Levels of the one-dimensional well (4 − x²)e^(−x²), from integrals of the potential

On the whole line, H = −d²/dx² − g v(x), with v = (4 − x²)e^(−x²). Write its levels as −κ², with κ₁ > κ₂ > …. Bound κ₁ for g = 0.12, 0.4, 0.88, 1.5, 3 and 8, using only integrals of v and its derivatives. Relative errors are in brackets.

Bounds are rounded outwards (lower ones down, upper ones up). Percentages come from the printed numbers.

The Faddeev–Zakharov trace identities say that Σκ = I₁ + m₀, Σκ³ = I₃ − 3m₂, Σκ⁵ = I₅ + 5m₄ and Σκ⁷ = I₇ − 7m₆. The I are the Korteweg–de Vries integrals below, and mₙ = −∫₀^∞ kⁿ ln|t(k)| dk/π, where t is the transmission amplitude. Since |t| ≤ 1, the mₙ are moments of a positive measure, and dropping them gives bounds that alternate in direction.

Here v′ = 2x(x² − 5)e^(−x²) and v″ = (−10 + 26x² − 4x⁴)e^(−x²). Over the whole line, and enclosed in interval arithmetic,
∫v = 7√π/2 ≈ 6.203588
∫v² = 227√2 √π/32 ≈ 17.78139
∫v³ = 4099√3 √π/216 ≈ 58.25856
∫v⁴ = 934121√π/8192 ≈ 202.1102
∫v′² = 295√2 √π/32 ≈ 23.10798
∫vv′² = 5245√3 √π/324 ≈ 49.69767
∫v″² = 1113√2 √π/32 ≈ 87.18366

I₁ = (1/4)∫gv ≈ 1.550897g
I₃ = (3/16)∫g²v² ≈ 3.334011g²
I₅ = (5/32)∫(g³v³ − g²v′²/2) ≈ 9.102900g³ − 1.805311g²
I₇ = (35/256)∫(g⁴v⁴ − 2g³vv′² + g²v″²/5) ≈ 27.63225g⁴ − 13.58921g³ + 2.383928g²

For g ≤ 0.88 there is exactly one level: I₁ > 0 requires one, a wall at x = 0 removes at most one, and a validated node count finds none on either side of it. So κ₁ lies above I₁ and I₅^(1/5) (if I₅ > 0), and below I₃^(1/3) and I₇^(1/7). Cauchy–Schwarz does better: m₂² ≤ m₀m₄ raises the lower bound, and m₄² ≤ m₂m₆ lowers the upper one. Errors are measured from the middle of the node count's interval.
- g = 0.12: the four integrals are about 0.186108, 0.0480098, −0.0102667 and 0.0165762. So κ₁ is above 0.186 (39%), and below 0.364 (19%) and 0.557 (82%). Cauchy–Schwarz leaves 0.242 (21%) to 0.334 (8.8%), and node counting gives 0.3068 < κ₁ < 0.3069.
- g = 0.4: the four integrals are about 0.620359, 0.533442, 0.293736 and 0.219105. So κ₁ is above 0.620 (22%) and 0.782 (1.4%), and below 0.812 (2.4%) and 0.806 (1.6%). Cauchy–Schwarz leaves 0.7865 (0.86%) to 0.7956 (0.29%), and node counting gives 0.79333 < κ₁ < 0.79334.
- g = 0.88: the four integrals are about 1.36479, 2.58186, 4.80534 and 9.15638. So κ₁ is above 1.3647 (0.41%) and 1.3688 (0.11%), and below 1.3719 (0.12%) and 1.3722 (0.14%). Cauchy–Schwarz leaves 1.36973 (0.040%) to 1.37041 (0.0093%), and node counting gives 1.370282 < κ₁ < 1.370283.

With any number of levels, κ₁³ ≤ I₃, κ₁⁷ ≤ I₇ and κ₁² ≥ I₅/I₃. If κ₁³ has to exceed I₃/2, then κ₁⁵ + (I₃ − κ₁³)^(5/3) ≥ I₅ is stronger.
- g = 1.5: the four integrals are about 2.32635, 7.50152, 26.6603 and 99.3885. So κ₁ is below 1.958 (1.5%) and 1.92901 (0.032%), and above 1.885 (2.2%) and 1.9256 (0.14%). As I₁ exceeds the best upper bound, there are at least two levels. Node counting gives 1.928386 < κ₁ < 1.928387, and numerically κ ≈ 1.928 and 0.6245, whose cubes make up 99% of I₃.
- g = 3: the four integrals are about 4.65269, 30.0061, 229.531 and 1892.76. So κ₁ is below 3.11 (6.1%) and 2.9388 (0.31%), and above 2.76 (5.8%) and 2.9286 (0.042%). As I₁ exceeds the best upper bound, there are at least two levels. Node counting gives 2.92983 < κ₁ < 2.92984, and numerically κ ≈ 2.930, 1.689 and 0.08875, whose cubes make up 99.9% of I₃.
- g = 8: the four integrals are about 12.4072, 213.377, 4545.14 and 106377. So κ₁ is below 5.98 (17%) and 5.23 (2.3%), and above 4.61 (9.8%). As I₁ exceeds twice the best upper bound, there are at least three levels. Node counting gives 5.111 < κ₁ < 5.112, and numerically κ ≈ 5.112, 3.924, 2.620 and 1.072, whose cubes make up 99.9% of I₃.